He⁺ in a three-quarter ball: local-energy bounds

In atomic units, H = −½∇² − 2/r acts in the 3D continuum region r < 3, 0 < φ < 3π/2, with ψ = 0 at r = 3 and ψ = 0 on the flat part of the boundary. The wave function is regular at r = 0. Bound E, the lowest level with the angular factor (sin θ)^(2/3) sin(2φ/3), from both sides. Levels are counted within that sector.

Bounds, including intermediate ones, are rounded outwards (lower ones down, upper ones up). Gaps and shortfalls come from the printed numbers.

Removing the wall at r = 3 lowers every level, to the Coulomb level n = 2/3 + 1 = 5/3, so E ≥ −2²/(2·(5/3)²) = −0.7200. A share 0.89 of the kinetic energy holds −2/r above its level n = 5/3, −0.72/0.89. The other 0.11 sees the empty cavity, whose lowest level exceeds 0.9134, so E ≥ 0.11·0.9134 − 0.72/0.89 ≥ −0.7086. The tangent 2/r ≤ (187/288)/r² + 288/187 turns the empty cavity's Bessel order 7/6 into 1/4. That function's first positive zero exceeds 2.78, so E ≥ 2.78²/18 − 288/187 ≥ −1.111.

The angular factor is an eigenfunction of the angular Laplacian with eigenvalue −10/9. Put r = 3x and write the radial function as r^(2/3) f(x). On 0 < x < 1,
  Hf = [−3x f″ − 10f′ − 36f]/(54x).
The boundary condition is f(1) = 0. If f > 0 inside, E lies between the extremes of the local energy e = Hf/f (Barta). For e to stay finite, f needs f′(0) = −(18/5)f(0) (the cusp) and f″(1) = −(10/3)f′(1).

For f = a₀ + a₁x + a₂x² + a₃x³ that means 18a₀ + 5a₁ = 0, a₀ + a₁ + a₂ + a₃ = 0 and 5a₁ + 13a₂ + 24a₃ = 0, so f = 55 − 198x + 222x² − 79x³ = (1 − x)(55 − 143x + 79x²). It has a zero between 0 and 3/4, since f(3/4) = −125/64, and gives no bound.

Degree 5 allows:
  f = (1 − x)(30 − 78x + 95x² − 59x³ + 15x⁴) = 30 − 108x + 173x² − 154x³ + 74x⁴ − 15x⁵,
  f′ = −108 + 346x − 462x² + 296x³ − 75x⁴,
  f″ = 346 − 924x + 888x² − 300x³,
  54x·Hf = −610x + 1164x² − 80x³ − 1014x⁴ + 540x⁵,
  e = (−305 + 277x + 237x² − 270x³)/(810 − 2106x + 2565x² − 1593x³ + 405x⁴).
Expand both polynomials in x^j(1 − x)^(4 − j):
j | numerator | denominator | ratio
0 | −305 | 810 | −0.377
1 | −943 | 1134 | −0.832
2 | −762 | 1107 | −0.688
3 | −185 | 459 | −0.403
4 | −61 | 81 | −0.753
The denominators are positive, so f has no other zero and e is a weighted mean of the ratios. Rows 1 and 0, rounded outwards, prove −0.832 ≤ E ≤ −0.376.

Degree 8 does better:
  f = (1 − x)(195 − 507x + 704x² − 665x³ + 464x⁴ − 235x⁵ + 77x⁶ − 12x⁷) = 195 − 702x + 1211x² − 1369x³ + 1129x⁴ − 699x⁵ + 312x⁶ − 89x⁷ + 12x⁸,
  f′ = −702 + 2422x − 4107x² + 4516x³ − 3495x⁴ + 1872x⁵ − 623x⁶ + 96x⁷,
  f″ = 2422 − 8214x + 13548x² − 13980x³ + 9360x⁴ − 3738x⁵ + 672x⁶,
  54x·Hf = −6214x + 22116x² − 36520x³ + 36246x⁴ − 21636x⁵ + 6212x⁶ + 228x⁷ − 432x⁸,
  e = (−3107 + 7951x − 10309x² + 7814x³ − 3004x⁴ + 102x⁵ + 216x⁶)/(5265 − 13689x + 19008x² − 17955x³ + 12528x⁴ − 6345x⁵ + 2079x⁶ − 324x⁷).
Expand both polynomials in x^j(1 − x)^(7 − j):
j | numerator | denominator | ratio
0 | −3107 | 5265 | −0.59012
1 | −13798 | 23166 | −0.59561
2 | −27850 | 47439 | −0.58707
3 | −33211 | 56025 | −0.59279
4 | −24563 | 41283 | −0.59499
5 | −11098 | 18819 | −0.58972
6 | −2924 | 4914 | −0.59503
7 | −337 | 567 | −0.59436
Rows 1 and 2, rounded outwards, prove −0.59562 ≤ E ≤ −0.58706. Subdivision sharpens that to −0.59441 ≤ E ≤ −0.59012, with e least near x = 0.98.

The next level in the sector is Δ ≈ 1.75 higher. Polynomials fitted to flatten e about a numerical solution's energy, checked exactly, give:
degree | lower | upper | gap/Δ | seconds
5 | −0.69 | −0.46 | 0.13 | 0.006
7 | −0.5943 | −0.5896 | 0.0027 | 0.01
9 | −0.592021 | −0.591969 | 3.0e-5 | 0.01
11 | −0.59199502 | −0.59199464 | 2.2e-7 | 0.02

At E ≈ −0.5920 the eigenfunction's series begins 1 − 3.6x + 6.21x² − 7.06x³ + 5.96x⁴ − 4.00x⁵, and f/195 begins 1 − 3.6x + 6.21x² − 7.02x³ + 5.79x⁴ − 3.58x⁵. The printed f of degree 8 has ⟨r⟩ ≈ 1.363, against 1.364 for the eigenfunction (both uncertified). Its bounds are 0.0025 Δ apart, while its mean energy is only 5.6e-8 Δ above E (from unrounded values). The comparison bounds fall short of the best upper bound by 0.073 Δ (free atom), 0.067 Δ (shared kinetic energy) and 0.30 Δ (inverse-square tangent).

The sector's lowest level of H + gr² is concave in g, with slope ⟨r²⟩. Local-energy bounds put it above −0.5898662 at g = 0.001, above −0.5941262 at g = −0.001 and below −0.5919948 at g = 0. The two chords give 2.1286 ≤ ⟨r²⟩ ≤ 2.1314.